A wire network of eight cells at flux 1/8 per square

· 1 · ·
· 2 3 4
5 6 7 ·
· 8 · ·

Equal digits mark the unit squares of one cell, and thin wires follow the cells' outlines. With f = 1/8 flux quanta per square, bound the lowest eigenvalue λ of (−i d/ds − a)², where a is the vector potential along a wire and junctions are Kirchhoff. In a superconductor, λ sets the Little–Parks shift of Tc.

Bounds are rounded outwards (lower ones down, upper ones up). Percentages come from the printed bounds.

From the picture's lower left corner, the junctions are at A(1, 3), B(2, 3), C(3, 3), D(1, 2), E(2, 2), F(3, 2), G(1, 1), H(2, 1). A ring of length P whose flux is δ from an integer costs at least (2πδ/P)². Share out each wire's kinetic energy among rings:

cells enclosed | wires | P | flux | level | share | share×level ≥
1 | AB AB′ | 4 | 1/8 | π²/256 | 1/2 | 0.0192
4 | CF CF′ | 4 | 1/8 | π²/256 | 1/2 | 0.0192
1, 2, 5, 6 | AB′ AD BE DG′ EH GH | 10 | 1/2 | π²/100 | 1/2 | 0.0493
2, 3, 6, 8 | AB AD BC CF DG EF EH GH′ | 10 | 1/2 | π²/100 | 1/2 | 0.0493
3, 4, 6, 7 | BC BE CF′ DE DG FH GH | 10 | 1/2 | π²/100 | 1/2 | 0.0493
5, 6, 7, 8 | DE DG′ EF FH GH′ | 10 | 1/2 | π²/100 | 1/2 | 0.0493

No wire's shares may exceed 1 in all, and each wire collects share×level from every ring through it. The phase θ is for later.

wire | cells beside it | ℓ | θ = 2πf∫x dy | share used | cost per probability
AB | 1, 2 | 1 | 0 | 1 | 0.0192 + 0.0493 = 0.0685
AB′ | 1 | 3 | −π/4 | 1 | 0.0192 + 0.0493 = 0.0685
AD | 2 | 1 | −π/4 | 1 | 0.0493 + 0.0493 = 0.0986
BC | 3 | 1 | 0 | 1 | 0.0493 + 0.0493 = 0.0986
BE | 2, 3 | 1 | −π/2 | 1 | 0.0493 + 0.0493 = 0.0986
CF | 3, 4 | 1 | −3π/4 | 1 | 0.0192 + 0.0493 = 0.0685
CF′ | 4 | 3 | −π | 1 | 0.0192 + 0.0493 = 0.0685
DE | 2, 6 | 1 | 0 | 1 | 0.0493 + 0.0493 = 0.0986
DG | 5, 6 | 1 | −π/4 | 1 | 0.0493 + 0.0493 = 0.0986
DG′ | 5 | 3 | 0 | 1 | 0.0493 + 0.0493 = 0.0986
EF | 3, 7 | 1 | 0 | 1 | 0.0493 + 0.0493 = 0.0986
EH | 6, 7 | 1 | −π/2 | 1 | 0.0493 + 0.0493 = 0.0986
FH | 7 | 2 | −3π/4 | 1 | 0.0493 + 0.0493 = 0.0986
GH | 6, 8 | 1 | 0 | 1 | 0.0493 + 0.0493 = 0.0986
GH′ | 8 | 3 | π/4 | 1 | 0.0493 + 0.0493 = 0.0986

The cheapest wire bounds the whole, so λ ≥ 0.0685, set by AB, AB′, CF and CF′. From above, London's trial state has constant modulus. If its phase winds (0, 0, 0, 0, 0, 0, 0, 0) times around the cells, its loop currents 2πj obey Kirchhoff's equations, with lengths as resistances and winding − flux as the source:

4j₁ − j₂ = −1/8
−j₁ + 4j₂ − j₃ − j₆ = −1/8
−j₂ + 4j₃ − j₄ − j₇ = −1/8
−j₃ + 4j₄ = −1/8
4j₅ − j₆ = −1/8
−j₂ − j₅ + 4j₆ − j₇ − j₈ = −1/8
−j₃ − j₆ + 4j₇ = −1/8
−j₆ + 4j₈ = −1/8

Thus j ≈ (−0.05431, −0.09224, −0.08724, −0.05306, −0.05685, −0.10240, −0.07866, −0.05685), and Σj×(right side) ≈ 0.07270. Times 4π², over the total length 24, this gives λ ≤ 0.1196. The windings (0, 1, 0, 0, 0, 0, 0, 0) give the next-lowest value, 0.3453.

Solving on each wire gives an exact count. The levels below k² number Σ⌊kℓ/π⌋ plus the negative pivots of the Hermitian matrix with diagonal Σ cot kℓ and off-diagonals −Σexp(iθ)/sin kℓ.

Here every kℓ is below π, so only the pivots count.

k | pivots, A to H | count
0.3433 | 6.20, 6.56, 4.85, 6.89, 7.52, 2.41, 3.49, 2.1×10⁻⁵ | 0
0.3434 | 6.19, 6.56, 4.85, 6.89, 7.52, 2.40, 3.49, −0.0048 | 1

The count gives 0.117854 ≤ λ ≤ 0.117924. The rings reach 58% of that upper bound, and London's exceeds it by 1.4%.

The three methods at this and other fields:

flux f | rings' bound, best shares | λ | London's bound | windings
1/20 | 0.0126 | 0.0190 to 0.0191 | 0.0192 | (0, 0, 0, 0, 0, 0, 0, 0)
1/10 | 0.0505 | 0.0758 to 0.0759 | 0.0766 | (0, 0, 0, 0, 0, 0, 0, 0)
1/8 | 0.0728 | 0.117854 to 0.117924 | 0.120 | (0, 0, 0, 0, 0, 0, 0, 0)
1/5 | 0.108 | 0.229 to 0.230 | 0.307 | (0, 0, 0, 0, 0, 0, 0, 0)
3/10 | 0.161 | 0.352 to 0.353 | 0.448 | (0, 0, 0, 0, 0, 1, 0, 0)
2/5 | 0.217 | 0.441 to 0.442 | 0.500 | (0, 0, 1, 0, 0, 1, 0, 0)
1/2 | 0.342 | 0.526 to 0.527 | 0.589 | (0, 1, 0, 1, 1, 0, 1, 1)